Smearing bounds for a quantum plasma of two species

Point charges Z fill space on a rigid background of charge density −3/(4πr_s³), with Coulomb forces, in Hartree units. We bound the ground-state energy per particle, ε, at r_s = 0.04, 0.3, 2 and 20.

Species | Fixed share | Z | Mass | Statistics
A | 0.3 | 2 | 1 | Bose
B | 0.7 | 4 | 3 | Fermi, one flavour

Bounds are rounded outwards (lower ones down, upper ones up) unless marked ≈, and each species' trial energy is rounded up. Gaps come from the printed numbers.

Following Lieb and Narnhofer, smear each charge over a radius R, with a share Q(y) of it within yR. By Newton's theorem that lowers the repulsion, and with the self-energies Z²α/R added the electrostatic energy is positive. Here α = (1 + ∫₀¹Q²/y² dy)/2. The background costs ZβR²/(2r_s³) more, with β = ∫₀¹y² dQ. The best R = r_s∛(Zα/β) bounds the potential energy by −cZ^(5/3)/r_s, where c = (3/2)∛(α²β).

(a) The density ∝ y²(1 + 4y³) has Q = (2/7)y⁵ + (5/7)y⁸, so Q²/y² = (4/49)y⁸ + (20/49)y¹¹ + (25/49)y¹⁴. Then 2α = 1 + 4/441 + 5/147 + 5/147 = 475/441, and β = 10/49 + 4/7 = 38/49. So ∛(α/β) = 0.8855 and c ≤ 0.9123.

(b) The density ∝ (1 + 4y²)(1 − y²)/y² has Q = (5/6)y + (5/6)y³ − (2/3)y⁵, so Q²/y² = 25/36 + (25/18)y² − (5/12)y⁴ − (10/9)y⁶ + (4/9)y⁸. Then 2α = 1 + 25/36 + 25/54 − 1/12 − 10/63 + 4/81 = 1114/567, and β = 5/18 + 1/2 − 10/21 = 19/63. So ∛(α/β) = 1.482 and c ≤ 0.9941.

(c) The density ∝ (1 + 2y)(1 − y⁴)/y has Q = (7/10)y² + (14/15)y³ − (7/30)y⁶ − (2/5)y⁷, so Q²/y² = (49/100)y² + (98/75)y³ + (196/225)y⁴ − (49/150)y⁶ − (224/225)y⁷ − (56/75)y⁸ + (49/900)y¹⁰ + (14/75)y¹¹ + (4/25)y¹². Then 2α = 1 + 49/300 + 49/150 + 196/1125 − 7/150 − 28/225 − 56/675 + 49/9900 + 7/450 + 4/325 = 696409/482625, and β = 7/20 + 14/25 − 7/40 − 14/45 = 763/1800. So ∛(α/β) = 1.194 and c ≤ 0.9065.

The uniform ball has α = β = 3/5 and c = 9/10, the best of these. Here ⟨Z^(5/3)⟩ = 0.3 × 3.17480 + 0.7 × 10.0794 = 8.00802, which one radius for all would raise to ∛(⟨Z²⟩²⟨Z⟩) = ∛(12.4² × 3.4) = 8.05578. Ideal Fermi seas bound the kinetic energy by (0.7 × 0.203855)/r_s² ≈ 0.142699/r_s². From above, fermions take the best of a Fermi sea and a polarized determinant of Gaussians on a bcc lattice while bosons take a Bogoliubov state or a bcc crystal of Gaussians. The species are either mixed but independent, or apart in neutral domains, and the table has each one's energy per particle.

r_s | 0.04 | 0.3 | 2 | 20
ε ≥, uniform balls of one radius | −92.1 | −22.59 | −3.590 | −0.3622
ε ≥, (a) | −93.5 | −22.77 | −3.618 | −0.3650
ε ≥, (b) | −109.9 | −24.96 | −3.945 | −0.3977
ε ≥, (c) | −92.3 | −22.62 | −3.594 | −0.3627
ε ≥, uniform balls with R ∝ ∛Z | −91.0 | −22.44 | −3.568 | −0.3601
A mixed | −11.4 (Bogoliubov) | −1.91 (Bogoliubov) | −0.482 (crystal) | −0.0698 (crystal)
B mixed | −8.9 (sea) | −18.66 (crystal) | −3.674 (crystal) | −0.4056 (crystal)
ε ≤, mixed | −9.6 | −13.63 | −2.716 | −0.3048
A apart | −18.4 (Bogoliubov) | −3.24 (Bogoliubov) | −0.680 (crystal) | −0.1184 (crystal)
B apart | −0.4 (sea) | −19.59 (crystal) | −3.901 (crystal) | −0.4321 (crystal)
ε ≤, apart | −5.8 | −14.68 | −2.934 | −0.3379
best gap/(0.9⟨Z^(5/3)⟩/r_s) | 45% | 32% | 18% | 6.2%